Low levels of a Song–Lin-type potential for charmonium, bounded by tangent power laws

In the continuum in three dimensions, H = −0.625∇² + V(r), in GeV and GeV⁻¹, for two quarks of mass 1.6, with V(r) = −0.9/√r + 0.5√r. A level (n,ℓ) has n radial nodes and angular momentum ℓ. Bound (0,0), (0,1), (1,1), (0,3), (2,0), (1,2), (2,1), (1,3) and (3,0), with errors relative to each level's kinetic energy.

Bounds are rounded outwards (lower ones down, upper ones up). Errors and gaps come from the printed numbers.

Here V′ = 0.05(9/r + 5)/√r is positive, and V″ = −0.025(27 + 5r)/r^(5/2). If V is a convex function of h(r), each tangent c + a h lies below V and bounds every level from below, by min–max. Concavity gives upper bounds. Any contact radius t is valid. The tables round the best t, and give the tangent's a and c, the level in the potential a h, and the bound that results. Errors are measured from the middle of the node count's intervals, in the last table.

For h = −1/r, rV″ + 2V′ = 0.075(3/r + 5)/√r is positive, so V is convex in h. Then a = 0.05√t (9 + 5t) and c = 0.15(5t − 3)/√t. The Coulomb levels give E ≥ c − 0.4a²/N², with N = n + ℓ + 1. This is best where t³V′ = 0.05t^(3/2) (9 + 5t) equals 1.25N².
level | N | t | a | c | level of a h | lower | error
(0,0) | 1 | 1.36 | 0.9213 | 0.4888 | −0.3395 | 0.149 | 37%
(0,1) | 2 | 2.7 | 1.8486 | 0.9585 | −0.3417 | 0.616 | 22%
(1,1) | 3 | 3.9 | 2.8141 | 1.2533 | −0.3520 | 0.901 | 44%
(0,3) | 4 | 5.1 | 3.8956 | 1.4945 | −0.3794 | 1.115 | 12%
(2,0) | 3 | 3.9 | 2.8141 | 1.2533 | −0.3520 | 0.901 | 70%
(1,2) | 4 | 5.1 | 3.8956 | 1.4945 | −0.3794 | 1.115 | 35%
(2,1) | 4 | 5.1 | 3.8956 | 1.4945 | −0.3794 | 1.115 | 56%
(1,3) | 5 | 6.2 | 4.97996 | 1.68676 | −0.39680 | 1.289 | 29%
(3,0) | 4 | 5.1 | 3.8956 | 1.4945 | −0.3794 | 1.115 | 75%

For h = r², rV″ − V′ = −0.375(3/r + 1)/√r is negative, so V is concave in h. Then a = 0.025(9 + 5t)/t^(5/2) and c = 0.375(t − 3)/√t. The oscillator gives E ≤ c + M√(0.625a), with M = 4n + 2ℓ + 3. This is best where t³V′ = 0.05t^(3/2) (9 + 5t) equals 0.3125M².
level | M | t | a | c | level of a h | upper | error
(0,0) | 3 | 2 | 0.08397 | −0.2652 | 0.6873 | 0.423 | 42%
(0,1) | 5 | 3.3 | 0.03223 | 0.0619 | 0.7096 | 0.772 | 23%
(1,1) | 9 | 5.7 | 0.012086 | 0.4241 | 0.7822 | 1.207 | 35%
(0,3) | 9 | 5.7 | 0.012086 | 0.4241 | 0.7822 | 1.207 | 12%
(2,0) | 11 | 6.8 | 0.008915 | 0.5465 | 0.8211 | 1.368 | 45%
(1,2) | 11 | 6.8 | 0.008915 | 0.5465 | 0.8211 | 1.368 | 28%
(2,1) | 13 | 7.8 | 0.007062 | 0.6445 | 0.8637 | 1.509 | 38%
(1,3) | 13 | 7.8 | 0.007062 | 0.6445 | 0.8637 | 1.509 | 23%
(3,0) | 15 | 8.9 | 0.005660 | 0.7416 | 0.8922 | 1.634 | 44%

For h = −1/√r, rV″ + 3V′/2 = 0.25/√r is positive, so V is convex in h. Then a = 0.9 + 0.5t and c = √t. By scaling, E ≥ c + 0.625ε(1.6a)^(4/3), where ε is a node-count bound for −∇² − 1/√r.
level | ε | t | a | c | level of a h | lower | error
(0,0) | −0.43805 | 1.53 | 1.6650 | 1.2369 | −1.0111 | 0.225 | 15%
(0,1) | −0.28662 | 2.9 | 2.3500 | 1.7029 | −1.0474 | 0.655 | 11%
(1,1) | −0.20981 | 4.4 | 3.1000 | 2.0976 | −1.1092 | 0.988 | 22%
(0,3) | −0.18401 | 5.2 | 3.5000 | 2.2804 | −1.1437 | 1.136 | 6.7%
(2,0) | −0.19756 | 4.8 | 3.3000 | 2.1909 | −1.1352 | 1.055 | 32%
(1,2) | −0.17682 | 5.5 | 3.6500 | 2.34521 | −1.16224 | 1.182 | 18%
(2,1) | −0.16942 | 5.9 | 3.8500 | 2.4290 | −1.1957 | 1.233 | 28%
(1,3) | −0.15424 | 6.6 | 4.2000 | 2.5690 | −1.2225 | 1.346 | 16%
(3,0) | −0.16171 | 6.2 | 4.0000 | 2.4900 | −1.2009 | 1.289 | 35%

For h = √r, rV″ + V′/2 = −0.45/r^(3/2) is negative, so V is concave in h. Then a = 0.9/t + 0.5 and c = −1.8/√t. By scaling, E ≤ c + 0.625ε(1.6a)^(4/5), where ε is a node-count bound for −∇² + √r.
level | ε | t | a | c | level of a h | upper | error
(0,0) | 1.8334 | 1.78 | 1.0056 | −1.3492 | 1.6764 | 0.328 | 15%
(0,1) | 2.3005 | 3.1 | 0.79032 | −1.0223 | 1.7348 | 0.713 | 5.8%
(1,1) | 2.8544 | 5 | 0.68000 | −0.8050 | 1.9085 | 1.104 | 8.2%
(0,3) | 2.9545 | 5.4 | 0.666667 | −0.77460 | 1.94441 | 1.1699 | 2.0%
(2,0) | 3.0512 | 5.9 | 0.65254 | −0.7410 | 1.9739 | 1.233 | 12%
(1,2) | 3.1204 | 6.1 | 0.64754 | −0.7288 | 2.0063 | 1.278 | 5.4%
(2,1) | 3.2859 | 6.9 | 0.630435 | −0.6852 | 2.0680 | 1.383 | 8.1%
(1,3) | 3.3576 | 7.2 | 0.62500 | −0.6708 | 2.0985 | 1.428 | 3.8%
(3,0) | 3.4522 | 7.7 | 0.61688 | −0.6487 | 2.1352 | 1.487 | 11%

A validated node count gives the true levels. They are shown with the gap between the best bounds above, the uncertified kinetic energy and mean radius, and the local power 1 + rV″/V′ there:
level | E between | envelope gap | ⟨T⟩ | ⟨r⟩ | power
(0,0) | 0.2767 and 0.2768 | 30% | 0.349 | 1.86 | 0.01
(0,1) | 0.6923 and 0.6924 | 16% | 0.353 | 3.17 | 0.14
(1,1) | 1.0721 and 1.0722 | 30% | 0.388 | 5.27 | 0.25
(0,3) | 1.16213 and 1.16214 | 8.7% | 0.390 | 5.54 | 0.25
(2,0) | 1.1838 and 1.1839 | 44% | 0.406 | 6.14 | 0.27
(1,2) | 1.2560 and 1.2561 | 24% | 0.406 | 6.39 | 0.28
(2,1) | 1.3489 and 1.3490 | 36% | 0.421 | 7.24 | 0.30
(1,3) | 1.4118 and 1.4119 | 19% | 0.423 | 7.47 | 0.31
(3,0) | 1.4407 and 1.4408 | 45% | 0.437 | 8.07 | 0.32

Of the eight steps between these levels in order of energy, the envelopes prove (0,0) < (0,1), (0,1) < (1,1) and (1,1) < (0,3). Convexity in −1/r itself (Baumgartner–Grosse–Martin) puts (2,0) above (1,1), (1,2) above (0,3), (2,1) above (1,2) and (3,0) above (2,1), in fact by 0.11, 0.094, 0.093 and 0.092. Concavity in r² puts (1,1) below (0,3), (2,0) below (1,2) and (2,1) below (1,3), in fact by 0.090, 0.072 and 0.063.